Effective mass along ∇z from the ground state's density, in a hexagonal lattice with space group P3̄m1

In the infinite continuum, H = −∇² + (∇²√ρ)/√ρ has ground state √ρ, where

ρ = 1 − 0.2 C₁ + 0.1 C₂
C₁ = cos x + cos y + cos(x − y)
C₂ = cos(x − z) + cos(y + z) + cos(x − y + z)

The coordinates are the phases of the reciprocal basis vectors, in which ∇² = ∂x² + ∂x∂y + ∂y² + 1.5∂z². For small k along ∇z the lowest band is φ|k|². Bound φ = m/m*, which is also a mean-field condensate's superfluid fraction at this density.

Bounds are rounded outwards (lower ones down, upper ones up). Percentages come from the printed numbers.

For periodic u, the state √ρ exp(iκ(z + u)) has energy κ²J, where J = ⟨ρ|∇(z + u)|²⟩ is a mean over the cell. The best u is exact to order κ², so φ = min J/1.5. Subdivision and a term-by-term estimate prove 0.1 ≤ ρ ≤ 1.61, so φ ≥ 0.1. By Cauchy–Schwarz, any conserved current also gives a lower bound. A uniform one gives φ ≥ 1/⟨1/ρ⟩ ≥ 0.87, and straight streamlines (Leggett) the mean of each line's harmonic mean, φ ≥ 0.98. At fixed z, ρ averages to 1, so no u(z) improves on φ ≤ 1.

Any u has a residual r = ∇·ρ∇(z + u), and correcting it would lower J by exactly ⟨r (−∇·ρ∇)⁻¹ r⟩. Replacing ρ there by its extremes puts the minimum between J − R/0.1 and J − R/1.61, where R = ⟨r (−∇²)⁻¹ r⟩. These seven waves are needed, with −∇²f = tf:

wave | t | mean square
f₁ = sin(x − z) − sin(y + z) − sin(x − y + z) | 2.5 | 3/2
f₂ = sin z | 1.5 | 1/2
f₃ = sin(x + z) − sin(y − z) − sin(x − y − z) | 2.5 | 3/2
f₄ = [cos(2x − y) + cos(x − 2y) + cos(x + y)] sin z | 4.5 | 3/4
f₅ = sin(2x − z) − sin(2y + z) − sin(2x − 2y + z) | 5.5 | 3/2
f₆ = sin(x + 2z) − sin(y − 2z) − sin(x − y − 2z) | 7 | 3/2
f₇ = sin(2x − 2z) − sin(2y + 2z) − sin(2x − 2y + 2z) | 10 | 3/2

∇z·∇C₁ = 0 and ∇z·∇C₂ = 1.5 f₁. So u = 0 has r = 0.15 f₁ and R = 0.15²×(3/2)/2.5 ≈ 0.01350, giving 0.910 ≤ φ ≤ 0.995, which gains nothing from below. Next vary u in f₁.

−∇·(C₁∇f₁) = −(9/4) f₂ − 2 f₃ − 3 f₄ + (7/4) f₅
−∇·(C₂∇f₁) = −(7/2) f₆ + (5/2) f₇

With coefficient c₁, J = 1.5 − 0.45 c₁ + 3.75 c₁². Near its minimum, u = 0.06 f₁ has J ≈ 1.48650 and
r = −0.027 f₂ − 0.024 f₃ − 0.036 f₄ + 0.021 f₅ + 0.021 f₆ − 0.015 f₇.
Then R ≈ 0.001053 (its largest parts being 33% from f₃, 23% from f₂ and 21% from f₄), so 0.9839 ≤ φ ≤ 0.9906. The best u has the symmetry of ∇z·∇ρ, and all such waves up to a cutoff give:

symmetrized waves in u | J/1.5 ≤ | φ ≥ | φ ≤ | width/(1 − φ) | time
4 with t ≤ 2.5 | 0.9906 | 0.9863 | 0.9903 | 39% | 0.9 ms
9 with t ≤ 6 | 0.9902 | 0.9887 | 0.9901 | 14% | 0.7 ms
20 with t ≤ 10.5 | 0.98992 | 0.98972 | 0.98991 | 1.9% | 0.8 ms
45 with t ≤ 20.5 | 0.989879 | 0.989852 | 0.989877 | 0.25% | 1 ms
100 with t ≤ 37.5 | 0.9898732 | 0.9898706 | 0.9898730 | 0.024% | 2 ms
221 with t ≤ 65.5 | 0.98987250 | 0.98987234 | 0.98987249 | 0.0015% | 4 ms

So 1.01023112 ≤ m*/m ≤ 1.01023128. Second order in ρ − 1 gives 1 − 0.01350/1.5, which is provably too high, by about 11% of 1 − φ. Along ∇x, φ lies in [0.9629, 0.9630], so that direction is heavier.

Changing the modulation gives:

ρ | second order | certified φ
1 − 0.1 C₁ + 0.05 C₂ | 0.9978 | [0.9976, 0.9977]
1 + 0.1 C₂ | 0.9910 | [0.9909, 0.9910]
1 − 0.2 C₁ | 1 | 1